Model of an ion on its third red and first blue sidebands with a Stark term and a Kerr term: bounds on ⟨σz⟩

A doublet (σz = ±1, σ₊ = σ₋† = |↑⟩⟨↓|) couples to an untruncated oscillator a. In units of a's quantum,
H = a†a + 2.5σz + 0.5σz a†a + 0.1a†²a² + 0.05(a³σ₊ + a†³σ₋) + 0.6(a†σ₊ + aσ₋).
Enclose ⟨σz⟩ in the lowest of the states that H connects to |0,↑⟩ (no quanta).

Bounds are rounded outwards (lower ones down, upper ones up), and pivots are rounded down. Widths come from the printed numbers.

aσ₋ annihilates |0,↑⟩, and a†³σ₋ and a†σ₊ alternately generate |0,↑⟩, |3,↓⟩, |4,↑⟩, |7,↓⟩, |8,↑⟩, …. In this chain d(n) = ⟨n|H|n⟩ and β(n) = ⟨n−1|H|n⟩², counting sites from 0.
|4j,↑⟩: d(2j) = 4j + 2.5 + 0.5(4j) + 0.1(4j)(4j−1) = 1.6j² + 5.6j + 2.5, β(2j) = 0.36(4j).
|4j+3,↓⟩: d(2j+1) = (4j+3) − 2.5 − 0.5(4j+3) + 0.1(4j+3)(4j+2) = 1.6j² + 4j − 0.4, β(2j+1) = 0.0025(4j+3)(4j+2)(4j+1).
Thus d = 2.5, −0.4, 9.7, 5.2, 20.1, 14, 33.7, 26, … and β = 0, 0.015, 1.44, 0.525, 2.88, 2.475, 4.32, 6.825, ….

The lowest state is a trial state for H + εσz, whose lowest level therefore obeys E(ε) ≤ E(0) + ε⟨σz⟩. So E(0) is needed from above, and E(±ε) from below. The state ψ = (8, −200, 24, −3) has Σψ² = 40649 and Σdψ² = 160 − 16000 + 5587.2 + 46.8 = −10206, and the links subtract 2(1600√0.015 + 4800√1.44 + 72√0.525) ≥ 12016.2, so ⟨H⟩ ≤ (−10206 − 12016.2)/40649 ≤ −0.5466. Its own value of σz, (64 − 40000 + 576 − 9)/40649 ≈ −0.969, is no bound.

For ε = 0.05, d(2j) = 1.6j² + 5.6j + 2.55 and d(2j+1) = 1.6j² + 4j − 0.45. For any weight q > 0, a link can lower the energy by at most qψ(n)² + (β/q)ψ(n−1)², by a completed square. So H ≥ diag R, with R(n) = d(n) − q(n) − β(n+1)/q(n+1) and q(0) = 0. The weights q(2j) = 2.5(4j) and q(2j+1) = 0.1(4j+3)(4j+2) give
R(2j) = 1.6j² + 5.6j + 2.55 − 2.5(4j) − 0.025(4j+1) = 1.6j² − 4.5j + 2.525,
R(2j+1) = 1.6j² + 4j − 0.45 − 0.1(4j+3)(4j+2) − 0.144 = 2j − 1.194.
Beyond site 3, R(n) ≥ R(4) = −0.075 ≥ x = −0.5953, so there the pivots of H − x, eliminated inwards by p(n) = d(n) − x − β(n+1)/p(n+1), are at least q(n). From q(4) = 20, rounding down:
p(3): 5.7453 − 2.88/20 → 5.6013
p(2): 10.3453 − 0.525/5.6013 → 10.2515
p(1): 0.1453 − 1.44/10.2515 → 0.0048
p(0): 3.1453 − 0.015/0.0048 → 0.0203
All are positive, so E(0.05) ≥ −0.5953.

For ε = −0.05, d(2j) = 1.6j² + 5.6j + 2.45 and d(2j+1) = 1.6j² + 4j − 0.35. The same q gives R(2j) = 1.6j² − 4.5j + 2.425 and R(2j+1) = 2j − 1.094. Beyond site 3, R(n) ≥ R(4) = −0.175 ≥ x = −0.4984, and from q(4) = 20:
p(3): 5.7484 − 2.88/20 → 5.6044
p(2): 10.1484 − 0.525/5.6044 → 10.0547
p(1): 0.1484 − 1.44/10.0547 → 0.0051
p(0): 2.9484 − 0.015/0.0051 → 0.0072
So E(−0.05) ≥ −0.4984.

Hence ⟨σz⟩ ≥ (−0.5953 + 0.5466)/0.05 = −0.974 and ⟨σz⟩ ≤ (−0.5466 + 0.4984)/0.05 = −0.964. With more digits in the energies:
last site kept | ε | lower | upper | width/range of σz
1 | ±0.1 | −2.44 | 1.20 | 1.8
1 | ±0.01 | −15.4 | 13.4 | 14
1 | ±0.001 | −145 | 143 | 144
3 | ±0.1 | −0.9704 | −0.9682 | 0.0011
3 | ±0.01 | −0.9727 | −0.9660 | 0.0034
3 | ±0.001 | −1.002 | −0.937 | 0.033
6 | ±0.1 | −0.9701 | −0.9685 | 8.0e-4
6 | ±0.01 | −0.96939 | −0.96923 | 8.0e-5
6 | ±0.001 | −0.969320 | −0.969305 | 7.5e-6

The curvature −E″(0) ≈ 0.015 adds about 0.015|ε| to the width at small ε, while errors in the energies are divided by |ε|. From the row with last site 6 and ε = ±0.001, −0.969320 ≤ ⟨σz⟩ ≤ −0.969305.